Resonant atoms and molecules on the zigzag chain at filling 1

Each site of the infinite zigzag chain (short bonds join i to i + 1, and long bonds i to i + 2) holds any number of atoms a and molecules b, with n = n_a + 2n_b. A site has 2 short bonds and 2 long bonds.
H = −Σ_short K_ij − 0.1 Σ_long K_ij + Σ u_i, with K_ij = a_i†a_j + ½b_i†b_j + h.c. and u = n(n − 1) − ½(b†a² + h.c.).
Bound e, the lowest energy per site at mean density ⟨n⟩ = 1.

Bounds and percentage ranges are rounded outwards (lower ends down, upper ends up). Gaps and other percentages come from the printed numbers.

Anderson's bound writes H as a sum of overlapping cluster Hamiltonians h, each at least its lowest level. A chemical potential handles the density: replacing u by v = u + 0.5n shifts e by 0.5. Each h conserves N = Σ n, so small N can be diagonalized (levels at or near the minimum are rounded down, to certified floors). For the tail of large N, h is bounded by a sum of one-site floors, since ±K_ij ≤ n_i + n_j, and b†a² + h.c. ≤ 4n_b + ¼n_a(n_a − 1) gives u ≥ −(15/8)n + (7/8)n².
A short bond has h = −K₁₂ + (5/11)(v₁ + v₂). On |b, 0⟩, |a, a⟩, |a², 0⟩ (symmetrized) it is [19/22, 0, −(5/22)√2; 0, 5/11, −2; −(5/22)√2, −2, 15/11]. For N = 0…7 the lowest levels are 0, −0.773, −1.162, −1.146, −0.72, 0.125, 1.39, 3.081. For whole n the floor is (35/88)n² − 1.625n ≥ 2n − 90/11 on each end, so h ≥ 2N − 180/11, which is at least −0.3637 from N = 8 on.
A long bond has 0.1 times the h of a short bond.
So e ≥ −0.5 − 1.162 − 0.1162 ≥ −1.779.

Trial states bound e from above. The best Gutzwiller product of one-site states that was found has probabilities P(0), P(1), … ≈ 0.275, 0.486, 0.205, 0.032, 0.002, <0.001, … with |⟨a⟩| = 0.96 and |⟨b⟩| = 0.08. From its unrounded amplitudes, on-site energy 0.562 and hopping −2.035 give e ≤ −1.473. Products of clusters of 2 sites, holding 1/2 of the short bonds, give −1.493. Matrix-product states of bond dimension 2, 4, 8 and 12 give −1.539, −1.549, −1.550 and −1.550.

In the table, a cluster's bonds first have equal weights within a class, each with its share of its ends. Then each u, n and bond gets its own weight. The chemical potential is optimized for every entry. Sectors up to the listed N are certified one by one, on symmetric states, which hold the lowest level by Perron–Frobenius. Gaps from the reweighted bounds to −1.550 are relative to T = 2.05, the size of the hopping energy in the matrix-product state.
clusters | sites | N ≤ | states in the largest sector | e ≥ (equal) | e ≥ (reweighted) | gap | seconds
bonds | 2, 2 | 18 | 195 | −1.779 | −1.779 | 11% | 0.4
pairs of adjacent bonds of one class | 3, 3 | 13 | 844 | −1.671 | −1.667 | 5.7% | 0.8
triangles | 3 | 13 | 844 | −1.668 | −1.667 | 5.7% | 0.4
two triangles on one bond | 4 | 16 | 14399 | −1.625 | −1.619 | 3.4% | 3

Once averaged over the lattice's symmetries, a state has the same ⟨n⟩, ⟨u⟩ and ⟨K⟩ throughout each class, and reweighting exploits that. The optimum of the equally weighted two triangles on one bond has these uncertified averages:
part | averages | its best share of the class's u or K
α: 2 sites of degree 2 | ⟨n⟩ = 1.00, ⟨u⟩ = 0.432 | 0.20
β: 2 sites of degree 3 | ⟨n⟩ = 1.00, ⟨u⟩ = 0.474 | 0.80
2 short bonds α–β | ⟨K⟩ = 1.91 | 0.50
2 long bonds α–β | ⟨K⟩ = 1.84 | 1.00
1 short bond β–β | ⟨K⟩ = 1.88 | 0.50
After reweighting, ⟨u⟩ = 0.465 on sites, ⟨K⟩ = 1.90 on short bonds and ⟨K⟩ = 1.87 on long bonds. Leaving the weights of n, of u or of the bonds unoptimized gives −1.619, −1.624 or −1.623. With all weights free, also making equivalent sites agree on every P(n) up to n = 4 gives −1.618. At the reweighted optimum (−1.619) the 4-site cluster has N = 4, and P(n) ≈ 0.243, 0.533, 0.205, 0.019, <0.001, … on a site of degree 3, against 0.254, 0.517, 0.205, 0.023, 0.001, <0.001, … in the matrix-product state. Thus −1.618 ≤ e ≤ −1.550, and the Gutzwiller bound is too high by 3.7% to 7.1% of T.

With the hopping scaled by s, using reweighted triangles:
s | e ≥ | Gutzwiller e ≤
1/4 | −0.207 | −0.100
1/2 | −0.648 | −0.500
3/4 | −1.147 | −0.972
5/4 | −2.196 | −1.987
3/2 | −2.731 | −2.511
2 | −3.811 | −3.573
As e is concave in s, the true hopping energy at s = 1 is at least (−3.811 + 1.55)/1 = −2.261 and at most (−1.55 + 0.648)/0.5 = −1.804.